Building the Kantorovich potential of five electrons on 12 sites of a honeycomb lattice

A finite lattice model has five electrons, at most one per site. Along two unit vectors at 60°, the sites are A (2,0), B (4,0), C (2,1), D (3,1), E (0,2), F (1,2), G (3,2), H (4,2), J (1,3), K (2,3), L (0,4), M (2,4):

    A   B
     C D
  E F   G H
     J K
    L   M

The softened Coulomb pair energy 500/√(r² + 4) is rounded to w = 224, 189, 177, 151, 139, 125, 112 at squared distances r² = 1, 3, 4, 7, 9, 12, 16. The mean occupations are ρ = A 0.6, B 0.3, C 0.5, D 0.2, E 0.4, F 0.6, G 0.3, H 0.6, J 0.4, K 0.2, L 0.6, M 0.3. A plan is a mixture of configurations (lists of occupied sites) with these means, and V is the least mean repulsion of any plan. No quantum state with these occupations has less.

The pair energies are
    B   C   D   E   F   G   H   J   K   L   M
A 177 224 189 177 189 151 125 151 139 125 112
B     189 224 125 151 189 177 139 151 112 125
C         224 189 224 189 151 189 177 151 139
D             151 189 224 189 177 189 139 151
E                 224 139 112 189 151 177 125
F                     177 139 224 189 189 151
G                         224 189 224 151 189
H                             151 189 125 177
J                                 224 224 189
K                                     189 224
L                                         177

Given any potential u on the sites, call a configuration's repulsion minus its sum of u its net energy. If c is the lowest of the 792 net energies, averaging gives V ≥ c + Σ u_i ρ_i. Start from u = 0. The lowest configurations are ABEHL, ABEHM, ABELM, ABHLM, AEHLM, BEHLM, so V ≥ c = 177 + 177 + 125 + 125 + 125 + 177 + 112 + 112 + 177 + 125 = 1432.

If every lowest configuration has at most k electrons in a set S, but ρ(S) > k, raising u on S by δ gains δ(ρ(S) − k), until a fuller configuration ties. Each step scans many sets for an S with a large gain. It lists the configurations that are lowest, then one that ties with them soonest and its present net energy.
1. S = CDFGJK has ρ = 2.2 but gets none from ABEHL, ABEHM, ABELM, ABHLM, AEHLM, BEHLM. ABEKM has 1 there, at 1506, so δ = 74. Now u = (0, 0, 74, 74, 0, 74, 74, 0, 74, 74, 0, 0), c = 1432, V ≥ 1594.8.
2. S = CDFGJK has ρ = 2.2 but gets at most 1 from ABEHL, ABEHM, ABEKM, ABELM, ABHJL, ABHLM, ACHLM, AEGHL, AEHLM, BDELM, BEFHM, BEHLM. ACHKL has 2 there, at 1595 − 74 − 74 = 1447, so δ = 15. Now u = (0, 0, 89, 89, 0, 89, 89, 0, 89, 89, 0, 0), c = 1417, V ≥ 1612.8.
3. S = CDFGJK has ρ = 2.2 but gets at most 2 from ABEKM, ABHJL, ACHKL, ACHLM, ADHJL, AEGHL, AFGHL, BCEKM, BDEJM, BDELM, BEFGM, BEFHM. ACGKL has 3 there, at 1720 − 89 − 89 − 89 = 1453, so δ = 36. Now u = (0, 0, 125, 125, 0, 125, 125, 0, 125, 125, 0, 0), c = 1345, V ≥ 1620.
4. S = ACEF has ρ = 2.1 but gets at most 2 from 24 configurations. ACFGM has 3 there, at 1745 − 125 − 125 − 125 = 1370, so δ = 25. Now u = (25, 0, 150, 125, 25, 150, 125, 0, 125, 125, 0, 0), c = 1295, V ≥ 1622.5.
5. S = ACEFJL has ρ = 3.1 but gets at most 3 from 18 configurations. ACHJL has 4 there, at 1616 − 25 − 150 − 125 = 1316, so δ = 21. Now u = (46, 0, 171, 125, 46, 171, 125, 0, 146, 125, 21, 0), c = 1232, V ≥ 1624.6.
6. S = ABDE has ρ = 1.5 but gets at most 1 from ACFGM, ACGKL, ACHJK, ACHJL, ACHKL, AFGHJ, AFGHL, AFHJK, BCFJM, CDFHL, CEFHK, CFGHL. ADFJM has 2 there, at 1722 − 46 − 125 − 171 − 146 = 1234, so δ = 2. Now u = (48, 2, 171, 127, 48, 171, 125, 0, 146, 125, 21, 0), c = 1230, V ≥ 1625.6.
7. S = ABE has ρ = 1.3 but gets at most 1 from ACFGM, ACGKL, ACHJK, ACHJL, ACHKL, ADFJM, AFGHJ, AFGHL, AFHJK, BCFJM, CDEHJ, CDFHL, CEFHK. BCEJK has 2 there, at 1723 − 2 − 171 − 48 − 146 − 125 = 1231, so δ = 1. Now u = (49, 3, 171, 127, 49, 171, 125, 0, 146, 125, 21, 0), c = 1229, V ≥ 1625.9.
8. S = ABCDEFL has ρ = 3.2 but gets at most 3 from ACFGM, ACGKL, ACHJK, ACHJL, ACHKL, ADFJM, AFGHJ, AFGHL, AFHJK, BCEJK, BCEJM, BCFJM, CDEHJ, CEFHK. ACFHL has 4 there, at 1642 − 49 − 171 − 171 − 21 = 1230, so δ = 1. Now u = (50, 4, 172, 128, 50, 172, 125, 0, 146, 125, 22, 0), c = 1226, V ≥ 1626.1.

No set is short now, yet the lowest configurations still can't be mixed into ρ. Maximizing over all potentials at once, a linear program, gives u = (57, 0, 169, 125, 93, 195, 122, −3, 169, 125, 58, 1), c = 1166 and V ≥ 1626.4. Its lowest configurations do yield a plan, which attains that bound:
probability | configuration | repulsion | sum of u
0.3 | BCEJM | 189 + 125 + 139 + 125 + 189 + 189 + 139 + 189 + 125 + 189 = 1598 | 432
0.2 | AFGHL | 189 + 151 + 125 + 125 + 177 + 139 + 189 + 224 + 151 + 125 = 1595 | 429
0.1 | ACHJL | 224 + 125 + 151 + 125 + 151 + 189 + 151 + 151 + 125 + 224 = 1616 | 450
0.1 | ADFGL | 189 + 189 + 151 + 125 + 189 + 224 + 139 + 177 + 189 + 151 = 1723 | 557
0.1 | ADFHL | 189 + 189 + 125 + 125 + 189 + 189 + 139 + 139 + 189 + 125 = 1598 | 432
0.1 | AFHKL | 189 + 125 + 139 + 125 + 139 + 189 + 189 + 189 + 125 + 189 = 1598 | 432
0.1 | CEFHK | 189 + 224 + 151 + 177 + 224 + 112 + 151 + 139 + 189 + 189 = 1745 | 579
Hence V = 0.3·1598 + 0.2·1595 + 0.1·1616 + 0.1·1723 + 0.1·1598 + 0.1·1598 + 0.1·1745 = 1626.4, which is 296.58 below the mean field, Σ_{i<j} w_ij ρ_i ρ_j = 1922.98. Relative to that 296.58, the gap was 66% initially, 4.6% after step 2, 1.3% after step 4, 0.27% after step 6 and 0.10% after step 8.